Bazley's bounds for two particles in a two-dimensional trap, with inverse-quartic repulsion

Two particles in ℝ² have H = ½(p₁² + p₂² + r₁² + r₂²) + V in oscillator units, with V = 50/r⁴ at distance r. E is the second level with relative angular momentum 1 (as for polarized fermions) and an unexcited centre of mass.

Bounds are rounded outwards (lower ones down, upper ones up). Gaps come from the printed numbers.

Write the state as f(r) times the free r exp(−r²/4). On f, H = 3 + K + V, and means ⟨…⟩ have the weight r³ exp(−r²/2). Here Krᵏ = k rᵏ − k(k + 2) rᵏ⁻², so Kr² = −8 + 2r². ⟨Krᵏ⟩ = 0 gives ⟨r²⟩ = 4, ⟨r⁴⟩ = 24, ⟨r⁶⟩ = 192 and ⟨r⁸⟩ = 1920.

K has eigenfunctions f₀ = 1 and f₁ = 1 − (1/4)r², at 0 and 2, and ⟨f₁²⟩ = ⟨1 − (1/2)r² + (1/16)r⁴⟩ = 1 − 2 + 3/2 = 1/2. If P projects on the first n, Schwarz's inequality gives Bazley's V ≥ P(PV⁻¹P)⁻¹P. K plus this smaller operator is an n × n matrix with all other levels untouched, so its levels are lower bounds. V⁻¹ = r⁴/50 needs
⟨f₀|r⁴|f₀⟩ = ⟨r⁴⟩ = 24
⟨f₀|r⁴|f₁⟩ = ⟨r⁴ − (1/4)r⁶⟩ = 24 − 48 = −24
⟨f₁|r⁴|f₁⟩ = ⟨r⁴ − (1/2)r⁶ + (1/16)r⁸⟩ = 24 − 96 + 120 = 48.
Normalized, V⁻¹ ≈ [[0.4800, −0.6788], [−0.6788, 1.920]], which is inverted before rounding.
For n = 2, inverting and adding K gives [[4.1667, 1.4731], [1.4731, 3.0417]], with second eigenvalue 3.6042 + √(0.5625² + 1.4731²) ≈ 5.181. Merging all its eigenvalues, 2.027 and 5.181, with the untouched 4, 6, … leaves E − 3 ≥ 4.000.

Against the weight's r³, ⟨r⁻⁴⟩ diverges, so first-order theory gives no upper bound. Here are the bounds on E − 3, with gaps relative to V's shift of this level, about 2.40.
n | lower | below the final upper bound
2 | 4.000 | 17%
3 | 4.145 | 11%
4 | 4.259 | 5.8%
8 | 4.3927 | 0.27%
16 | 4.39890 | 0.0098%
32 | 4.399122 | 0.00056%
The last step divides the gap by 0.0098/0.00056 ≈ 18. Inner projections and Rayleigh–Ritz on 24 powers of r, odd ones included and the trial ones starting at r (0.24 s), give 4.399135312 ≤ E − 3 ≤ 4.399135336. Altogether 7.399135312 ≤ E ≤ 7.399135336.